Casimir bounds for Fe₄ as a sulfide-bridged cubane

Sites 1, 3, 4 are Fe³⁺ (s = 5/2); site 2 is Fe²⁺ (s = 2). H = Σ J Sᵢ·Sⱼ over 6 bonds (model values, cm⁻¹):
J = 300 on 1–4, 3–4
J = 250 on 1–2, 1–3, 2–3, 2–4
Bound E₀, the lowest of its 1080 energies, by splitting H into solvable pieces.

Bounds are rounded outwards (lower ones down, upper ones up). Gaps come from the printed bounds.

If H is a sum of pieces, E₀ is at least the sum of their lowest eigenvalues. S(A) sums the spins on the sites A, so S(A)² = Σ s(s+1) + 2Σ Sᵢ·Sⱼ. Two such spins of sizes a and b, coupled to c (written a ⊗ b → c), have S(A)·S(B) = [c(c+1) − a(a+1) − b(b+1)]/2. Images are under (1 3).

Minimizing each bond, E₀ ≥ −3×250×2×(5/2 + 1) − 250×(5/2)×(5/2 + 1) − 2×300×(5/2)×(5/2 + 1) = −12687.5. That would need S₁·S(2,3,4) = −7 − 2×8.75 = −24.5, below its minimum −20.

A star is a site with some of its neighbours. A linear program shares the couplings among stars:
  125 S₁·S(2,3,4) ≥ −125×(5/2)×(7 + 1) = −2500; likewise S₃·S(1,2,4)
  75 S₂·S(1,3,4) ≥ −75×2×(15/2 + 1) = −1275
  175 S₄·S(1,2,3) ≥ −175×(5/2)×(7 + 1) = −3500
  50 S₂·S(1,3) ≥ −50×2×(5 + 1) = −600
Pairs in several pieces get their full J: 125 + 75 + 50 = 250 on 1–2; 2×125 = 250 on 1–3; 175 + 125 = 300 on 1–4; 175 + 75 = 250 on 2–4 (and pairs equivalent by symmetry). So E₀ ≥ −2×2500 − 1275 − 3500 − 600 = −10375. No weights do better: ⟨Sᵢ·Sⱼ⟩ = −6 on 1–2, 2–3; −6.5 on 1–3; −7.5 on 1–4, 3–4; −5 on 2–4 obeys all such inequalities at this energy. But it makes S(1,2,3,4)² = 32.25 + 2×(−2×6 − 6.5 − 2×7.5 − 5) = −44.75, below its minimum 0.75.

Adding triangles and tetrahedra:
  125 S(1,2,3,4)² ≥ 125×(1/2)×(3/2) = 93.75
  50 S₄·S(1,3) ≥ −50×(5/2)×(5 + 1) = −750
Pairs in several pieces get their full J: 250 + 50 = 300 on 1–4. Subtract the squares' s(s+1) terms, 375×8.75 + 125×6 = 4031.25. So E₀ ≥ 93.75 − 750 − 4031.25 = −4687.5.

Any state's mean energy bounds E₀ from above. A collinear state with 2, 4 down frustrates 1–3, 2–4 and gives −2×1875 − 2×1250 + 1250 + 1562.5 = −3437.5. In a coupled state Sᵢ acts as gᵢS(A) (projection theorem), with g = 1 at first. Joining A to B adds the energy K times the product S(A)·S(B), where K = Σ J gᵢgⱼ over the bonds between them:
  Align S(1,3) to 5: g = 1/2, inner bonds 250×6.25 = 1562.5.
  Align S(2,4) to 9/2: g = 4/9 for s = 2 and 5/9 for s = 5/2, inner bonds 250×5 = 1250.
  S(1,3) with S(2,4), 5 ⊗ 9/2 → 1/2: product (0.75 − 30 − 24.75)/2 = −27, K = 2×250×(4/9)×(1/2) + 2×300×(1/2)×(5/9) = 2500/9, energy −7500.
So E₀ ≤ 1562.5 + 1250 − 7500 = −4687.5, with S = 1/2.

method | certified E₀ | relative gap to −4687.5
6 bonds | ≥ −12687.5 | 171%
+ 16 stars | ≥ −10375.0 | 121%
+ 5 triangles and tetrahedra | ≥ −4687.5 | 0
SDP, ⟨O†O⟩ ≥ 0 for O linear in the spins (4 moments, <0.1 s) | ≥ −4874.0 | 4.0%
SDP, O quadratic (17 moments, <0.1 s) | ≥ −4718.8 | 0.67%
collinear | ≤ −3437.5 | 27%
coupled | ≤ −4687.5 | 0

The bounds meet: E₀ = −4687.5 cm⁻¹ exactly, and the coupled state minimizes every piece of the last split at once.